Replacing the long-range repulsion in maleimide by a short-range lower bound

The molecule is C₄H₃NO₂, with the SMILES O=C1C=CC(=O)N1. Its seven heavy atoms, numbered in that order, have one π orbital each, and the seven bonds are 1–2–3–4–5–6, 2–7 and 5–7. The Hamiltonian is H = −t Σ hᵢⱼ + Σ εᵢnᵢ + U Σ nᵢ↑nᵢ↓ + Σ Vᵢⱼ(nᵢ − zᵢ)(nⱼ − zⱼ), where hᵢⱼ = Σσ (c†ᵢσ cⱼσ + h.c.) hops along a bond. Here t = 2.4 eV and U = 11.26 eV. The site energy εᵢ is −4 eV on oxygens 1 and 6, −10 eV on nitrogen 7, and 0 elsewhere. The core charge zᵢ is 2 on atom 7, and 1 elsewhere. The geometry is idealized as flat, with bonds of 1.4 Å, regular rings and radial bonds from the rings. The last sum has each pair of atoms once. At r Å apart, Vᵢⱼ is Ohno's form U/√(1 + (Ur/14.4)²) rounded to 0.01 eV, which at the shortest distances gives 7.59 eV at 1.40 Å, 5.54 eV at 2.265 Å and 5.14 eV at 2.49 Å.

E₀ is the lowest energy of this finite Pariser–Parr–Pople model with eight π electrons. How much of the repulsion can a short-range model keep, while staying below it as an operator?

Bounds are rounded outwards (lower ones down, upper ones up), and the uniform repulsion W is rounded down. Errors come from the printed numbers.

Up to one-body terms the repulsion is ½Σᵢⱼ Vᵢⱼnᵢnⱼ, with Vᵢᵢ = U. Its rows for inequivalent atoms are:
atom 1: 11.26, 7.59, 5.14, 3.75, 3.75, 2.83, 5.14
atom 2: 7.59, 11.26, 7.59, 5.54, 5.54, 3.75, 7.59
atom 3: 5.14, 7.59, 11.26, 7.59, 5.54, 3.75, 5.54
atom 7: 5.14, 7.59, 5.54, 5.54, 7.59, 5.14, 11.26

Put xᵢ = nᵢ − ρᵢ, with ρ = (1.42, 0.8, 0.98, 0.98, 0.8, 1.42, 1.6) rounded from the symmetry-averaged density of H's numerical ground state, so that Σxᵢ = 0; all eigenvalues below are on such neutral vectors. If V − W is positive semidefinite on them, dropping ½x·(V − W)x can only lower the energy. This is Onsager's argument, and it leaves the repulsion W and a one-body potential. The simpler model's ground state, tried in the full H, also gives an upper bound. A uniform on-site W can be as large as V's least eigenvalue, 2.159 eV, whose charge pattern is (0.15, −0.56, 0.16, 0.16, −0.56, 0.15, 0.52). With W = 2.15 eV, the dropped term's mean in H's numerical ground state is spread over V's eigenvectors as follows.

eigenvalue v | ⟨x²⟩ along it | ½(v − 2.15)⟨x²⟩
2.159 | 0.6084 | 0.003
2.166 | 0.6829 | 0.005
3.840 | 0.5611 | 0.474
5.666 | 0.3281 | 0.577
7.853 | 0.1557 | 0.444
11.814 | 0.1561 | 0.754

A small semidefinite program then chooses, for each of two ranges, a W that is positive semidefinite on neutral vectors and makes that mean nearly least, and V − W ⪰ 0 is checked exactly after rounding. The table has one entry of each symmetry class where some W isn't 0.

atom or pair | V | W on-site | W up to one bond
1 | 11.26 | 5.72 | 5.29
2 | 11.26 | 0.18 | 3.59
3 | 11.26 | 2.87 | 5.30
7 | 11.26 | 4.29 | 5.26
1–2 | 7.59 | 0 | 1.27
2–3 | 7.59 | 0 | 0.91
2–7 | 7.59 | 0 | 1.49
3–4 | 7.59 | 0 | 2.26

Each interacting model's energy is certified by Cholesky factorization in every spin sector, in about 0.1 s. The best determinant found gives −31.893 eV, which is 0.813 eV above the last row's upper bound. Errors are measured from that bound, as shares of this correlation energy.

W | largest eigenvalue of V − W | dropped term's mean in H's state | Σ⟨nᵢ↑nᵢ↓⟩ in the simpler model | E₀ ≥ | E₀ ≤ | lower bound's error
none (Hartree) | 11.81 | 4.937 | 2.35 | −38.579 | −31.190 | 722%
uniform on-site | 9.66 | 2.257 | 2.21 | −35.285 | −32.248 | 317%
on-site | 8.97 | 1.422 | 2.17 | −34.349 | −32.411 | 202%
up to one bond | 5.87 | 0.797 | 2.17 | −33.573 | −32.622 | 107%
all of V | 0.00 | 0.000 | 2.14 | −32.707 | −32.706 | –

Cutting V off in the fluctuations x, while keeping the one-body potential, isn't safe. Taking U alone or U and the bonds' Vᵢⱼ as W leaves least eigenvalues of −9.10 and −9.92 eV in V − W, and gives energies of about −25.466 and −33.954 eV, the first of which is above E₀.